Is there a complete gap above band 3 of a hexagonal lattice with plane group p31m?

An atom in the infinite continuum has H = −∇² + V with

V = 1.5 [sin(2x − y) − sin(x − 2y) − sin(x + y)] + 1.5 [cos 2x + cos 2y + cos(2x − 2y)].

The coordinates are the phases bᵢ·r of the cell's reciprocal basis, so ∇² = ∂x² + ∂x∂y + ∂y², with energies in units of ħ²b₁²/2m. Reciprocal vectors G = (h, j) have integer entries, and |G|² = h² + hj + j². Bound Δ = min E₄(k) − max E₃(k), over the whole Brillouin zone of the primitive cell.

Bounds are rounded outwards (lower ones down, upper ones up), and squared distances are rounded up. Percentages and bounds on Δ come from the printed numbers, unless marked “before rounding” or “by slope”.

Term by term V ≥ −(1.5×3 + 1.5×3) = −9, and subdividing the cell proves V ≥ v = −4.79. Treated as separate oscillators (uncertified), the wells give Δ ≈ 1.8.

well at (in units of π) | per primitive cell | V | curvatures κ | quanta √(2κ) | lowest level
(0, 0.56) | 3 | −4.79 | 3.42, 12.2 | 2.62, 4.94 | −1.01
(2/3, 4/3) | 2 | −2.25 | 4.50, 4.50 | 3.00, 3.00 | 0.75

Symmetry and time reversal leave 1/12 of the zone, a triangle with corners Γ = (0, 0), M = (1/2, 0) and K = (1/3, 1/3), where |k|² ≤ 1/3. Plane waves up to a cutoff give upper bounds. On the rest H(k) ≥ d(G) = (|G| − |k|max)² − 4.79. If every d exceeds 0.2, subtracting Σ V|G⟩⟨G|V/(d − 0.2) over them (Schur) gives a lower matrix, whose levels below 0.2 are lower bounds at every k. Where a coarse search puts the edges, the two matrices give:

G² up to | waves | least d | E₃ at Γ | E₄ at Γ
3 | 13 | (√4 − 0.577)² − 4.79 ≈ −2.8 | ≤ −0.68, no lower bound | ≤ 0.26, no lower bound
4 | 19 | (√7 − 0.577)² − 4.79 ≈ −0.5 | ≤ −1.02, no lower bound | ≤ 0.26, no lower bound
13 | 55 | (√16 − 0.577)² − 4.79 ≈ 6.9 | [−1.390, −1.368] | [−0.1061, −0.0966]
27 | 97 | (√28 − 0.577)² − 4.79 ≈ 17.4 | [−1.37758, −1.37724] | [−0.10097, −0.10083]
49 | 187 | (√52 − 0.577)² − 4.79 ≈ 39.2 | [−1.37745, −1.37744] | [−0.10092, −0.10091]

With 187 waves, the symmetry points and corners show that Δ ≤ −0.1 + 1.38 = 1.28:

k | levels for V = 0 | lower bands, roughly | E₃ | E₄
Γ | 0, 1 (×6) | −1.5, −1.4 | [−1.38, −1.37] | [−0.11, −0.10]
M | 1/4 (×2), 3/4 (×2) | −1.5, −1.4 | [−1.40, −1.39] | [−0.03, −0.02]
K | 1/3 (×3), 4/3 (×3) | −1.5, −1.4 | [−1.43, −1.42] | [0.05, 0.06]

In between, use that H(k) − |k|² is affine in k. Cut the domain into six cells and freeze the three lowest states of each centre. Their top Ritz value is at least E₃ and convex in k, so the corners prove E₃ ≤ −1.36:

corners | top Ritz value there
Γ, (1/8, 0), (1/12, 1/12) | −1.36, −1.37, −1.37
(1/12, 1/12), (1/4, 0), (1/6, 1/6) | −1.37, −1.37, −1.38
(1/8, 0), (1/4, 0), (1/12, 1/12) | −1.37, −1.37, −1.37
(1/6, 1/6), (1/3, 1/12), K | −1.37, −1.38, −1.39
(1/4, 0), M, (1/6, 1/6) | −1.37, −1.36, −1.37
(1/3, 1/12), M, K | −1.38, −1.37, −1.39

For E₄, cut the domain afresh, and in each cell add to the lower matrix a large multiple of the projector on the centre's three lowest states. That has rank three, so the least eigenvalue μ is still at most E₄. For any point c, μ − |k − c|² is concave in k, so its least value at the corners bounds the whole cell. With rounded entries this gives E₄ ≥ −0.12:

corners | μ there | c | squared distance to c | least difference
Γ, (1/8, 0), (1/24, 1/24) | −0.11, −0.10, −0.10 | (0.02, 0) | 0.01, 0.02, 0.01 | −0.12
(1/24, 1/24), (1/8, 0), (1/12, 1/12) | −0.10, −0.10, −0.10 | (0.08, 0.04) | 0.01, 0.01, 0.01 | −0.11
(1/12, 1/12), (1/4, 0), (1/6, 1/6) | −0.10, −0.08, −0.07 | (0.09, 0.08) | 0.01, 0.02, 0.03 | −0.11
(1/8, 0), (1/4, 0), (1/12, 1/12) | −0.10, −0.08, −0.10 | (0.1, 0.04) | 0.01, 0.02, 0.01 | −0.11
(1/6, 1/6), M, K | −0.08, −0.05, 0.03 | (0.27, 0.11) | 0.01, 0.04, 0.07 | −0.09
(1/4, 0), M, (1/6, 1/6) | −0.09, −0.04, −0.08 | (0.25, 0.04) | 0.01, 0.06, 0.02 | −0.10

Conversely, E₃ ≥ −1.37745 at Γ and E₄ ≤ −0.10091 there too, so Δ ≤ 1.27654. The slack is the distance to that, as a share of its size. Now bisect the worst cell repeatedly, each half keeping its parent's bound if that is better. Here the corner values and distances aren't rounded. For comparison, the last column uses only that √(E + 4.79) has slope at most 1 in k, with at least as many cells.

cells | max E₃ ≤ | min E₄ ≥ | Δ ≥ | slack | time | Δ ≥, by slope
1 + 1 | −1.22 | −0.18 | 1.04 | 19% | 77 ms | −1.45
6 + 6 | −1.367 | −0.105 | 1.262 | 1.1% | 0.6 s | 0.04
24 + 24 | −1.37728 | −0.10092 | 1.27636 | 0.014% | 2.3 s | 0.68

So 1.27636 ≤ Δ ≤ 1.27654, and the gap is complete. Before rounding, the cutoff's uncertainty in the two levels behind the upper bound makes up under 1% of this interval. Discarding the cells whose bounds rule them out puts the maximum within 0.15 of Γ and the minimum within 0.0012 of Γ, up to symmetry. The oscillator estimate is about 1.4 times the gap.

The same proof at other depths gives:

V scaled by | max E₃ | min E₄ | Δ
0.25 | [0.55, 0.56] | [0.77, 0.78] | [0.21, 0.23]
0.5 | [−0.02, −0.01] | [0.52, 0.53] | [0.53, 0.55]
0.75 | [−0.67, −0.66] | [0.23, 0.24] | [0.89, 0.91]
1 | [−1.37745, −1.37728] | [−0.10092, −0.10091] | [1.27636, 1.27654]